The spinless Salpeter equation for two quarks of mass 0.5 GeV in a string-breaking potential

In the continuum in three dimensions (ħ = c = 1, r in GeV⁻¹), H = 2√(p² + 0.25) + V(r), with V = −0.5/r + (1 − e^(−0.2r)). Bound the lowest level E for ℓ = 0, 1 and 3. Gaps are relative to the binding energy below 2.

Bounds are rounded outwards (lower ones down, upper ones up). Gaps and other percentages come from the printed numbers.

Two local substitutes for the root give lower bounds. One is Herbst's inequality, which in the sector ℓ is |p| ≥ C/r with C = 2Γ(ℓ/2 + 1)²/Γ(ℓ/2 + ½)². It's applied after √(p² + 0.25) ≥ s|p| + 0.5√(1 − s²) for any s in [0, 1]. The other uses that the square root is operator monotone: for any φ(r), 0.25 + p² ≥ M = 0.25 + φ′ + (2ℓ + 2)φ/r − φ², so H ≥ V + 2√M if M ≥ 0. From above, the root lies below each tangent (0.25 + p² + μ²)/(2μ), which gives a Schrödinger operator, and Ritz's method can take it exactly in momentum space. All bounds are proved in interval arithmetic. Brackets show the gap to the best bound on the other side.

For ℓ = 0, where the binding energy is about 0.473 (uncertified):
- With C = 2/π and s = 0.65, V + 1.3C/r ≥ 0.4775, with its minimum at r ≈ 1.5, and the mass adds about 0.7599, so E ≥ 1.237 (61%).
- φ = 0.5/r gives M = 0.25/r² + 0.25 and E ≥ 1.094 (92%), tightest at r ≈ 1.1.
- φ = 0.094/r + 0.436r/(0.5 + r) gives M = 0.085164/r² + 0.25 + 1.226032/(0.5 + r) − 0.436r/(0.5 + r)² − 0.190096r²/(0.5 + r)² and E ≥ 1.488 (8.3%), tightest at r ≈ 2.6 and ∞.
- φ = 0.11/r + 0.336r/(0.5 + r) + 0.0387r e^(−0.1r) gives M = 0.0979/r² + 0.25 + 0.107586e^(−0.1r) − 0.00387r e^(−0.1r) − 0.00149769r²e^(−0.2r) + 0.93408/(0.5 + r) − 0.0260064r²e^(−0.1r)/(0.5 + r) − 0.336r/(0.5 + r)² − 0.112896r²/(0.5 + r)² and E ≥ 1.510 (3.7%), tightest at r ≈ 0.29, 2.3 and 10.
- The best φ solves a Klein–Gordon problem: a validated node count shows 0.25 + p² ≥ max(1.516 − V, 0)²/4, so E ≥ 1.516 (2.4%).
- The nonrelativistic tangent μ = 0.5 adds 1 to the level of p²/0.5 + V, at most 0.5899, so E ≤ 1.590 (16%).
- The tangent μ = 0.64 adds about 1.0306 to the level of p²/0.64 + V, at most 0.5281, so E ≤ 1.559 (9.1%).
- The radial function e^(−0.47r) has ⟨V⟩ = 7569929/37038600 ≈ 0.2044 and ⟨p²⟩ = 0.2209, so Jensen's inequality would put its kinetic term below 1.3725. Its momentum density, ∝ p²/(p² + 0.2209)⁴, gives about 1.3237, so E ≤ 1.529 (2.7%).
- Polynomials of 4, 6 and 8 terms times e^(−r) give E ≤ 1.52991, 1.52757 and 1.52742 (1.7 s).
So 1.516 ≤ E ≤ 1.52742, a gap of 2.4%. The last Ritz step gained 1.3% of that.

For ℓ = 1, where the binding energy is about 0.168 (uncertified):
- With C = π/2 and s = 0.62, V + 1.24C/r ≥ 0.9126, with its minimum at r ≈ 4.0, and the mass adds about 0.7846, so E ≥ 1.697 (81%).
- φ = 1.5/r gives M = 2.25/r² + 0.25 and E ≥ 1.674 (94%), tightest at r ≈ 3.8.
- φ = 0.4/r + 0.0926r e^(−0.1r) gives M = 1.04/r² + 0.25 + 0.38892e^(−0.1r) − 0.00926r e^(−0.1r) − 0.00857476r²e^(−0.2r) and E ≥ 1.821 (6.7%), tightest at r ≈ 3.2 and 10.
- φ = 0.093/r + 0.035r e^(−0.1r) + 0.2461r/√(4 + r²) gives M = 0.270351/r² + 0.25 + 0.16849e^(−0.1r) − 0.0035r e^(−0.1r) − 0.001225r²e^(−0.2r) + 1.1847254/√(4 + r²) − 0.017227r²e^(−0.1r)/√(4 + r²) − 0.06056521r²/(4 + r²) − 0.2461r²/(4 + r²)^(3/2) and E ≥ 1.8295 (1.6%), tightest at r ≈ 4.3 and 12.
- The best φ gives E ≥ 1.8308 (0.87%).
- The nonrelativistic tangent μ = 0.5 adds 1 to the level of p²/0.5 + V, at most 0.86526, so E ≤ 1.8653 (21%).
- The tangent μ = 0.62 adds about 1.02323 to the level of p²/0.62 + V, at most 0.82207, so E ≤ 1.8453 (8.6%).
- The radial function r e^(−0.38r) has ⟨V⟩ ≈ 0.59403 and ⟨p²⟩ = 0.1444, so Jensen's inequality would put its kinetic term below 1.25603. Its momentum density, ∝ p⁴/(p² + 0.1444)⁶, gives about 1.23854, so E ≤ 1.8326 (1.1%).
- Polynomials of 4, 6 and 8 terms times r e^(−0.6r) give E ≤ 1.832456, 1.832264 and 1.832259 (1.9 s).
So 1.8308 ≤ E ≤ 1.832259, a gap of 0.87%. The last Ritz step gained 0.34% of that.

For ℓ = 3, where the binding energy is about 0.00196 (uncertified):
- With C = 9π/8 and s = 0.34, V + 0.68C/r ≥ 1, with its minimum at r → ∞, and the mass adds about 0.940425, so E ≥ 1.9404 (2940%).
- φ = 3.5/r gives M = 12.25/r² + 0.25 and E ≥ 1.99744 (31%), tightest at r ≈ 98.
- φ = 6/r − 0.207e^(−0.02r) gives M = 6/r² + 0.25 + 0.828e^(−0.02r)/r + 0.00414e^(−0.02r) − 0.042849e^(−0.04r) and E ≥ 1.997945 (4.9%), tightest at r ≈ 140.
- φ = 2.8/r − 0.07e^(−0.02r) + 0.0272r/(100 + r) gives M = 11.76/r² + 0.25 − 0.168e^(−0.02r)/r + 0.0014e^(−0.02r) − 0.0049e^(−0.04r) + 0.09248/(100 + r) + 0.003808r e^(−0.02r)/(100 + r) − 0.0272r/(100 + r)² − 0.00073984r²/(100 + r)² and E ≥ 1.998017 (1.2%), tightest at r ≈ 80 and 160.
- The best φ gives E ≥ 1.99804058 (0.0082%).
- The nonrelativistic tangent μ = 0.5 adds 1 to the level of p²/0.5 + V, at most 0.998043815, so E ≤ 1.99804382 (0.17%).
- The tangent μ = 0.50099 adds about 1.000001956 to the level of p²/0.50099 + V, at most 0.998039902, so E ≤ 1.99804186 (0.065%).
- The radial function r³ e^(−0.031r) has ⟨V⟩ ≈ 0.996122673 and ⟨p²⟩ = 0.000961, so Jensen's inequality would put its kinetic term below 1.001920157. Its momentum density, ∝ p⁸/(p² + 0.000961)¹⁰, gives about 1.001919112, so E ≤ 1.99804179 (0.062%).
- Polynomials of 4, 6 and 8 terms times r³ e^(−0.05r) give E ≤ 1.99804721, 1.99804105 and 1.99804074 (2.1 s).
So 1.99804058 ≤ E ≤ 1.99804074, a gap of 0.0082%.

The step from ℓ = 0 to ℓ = 1 is therefore between 0.303 and 0.317 GeV.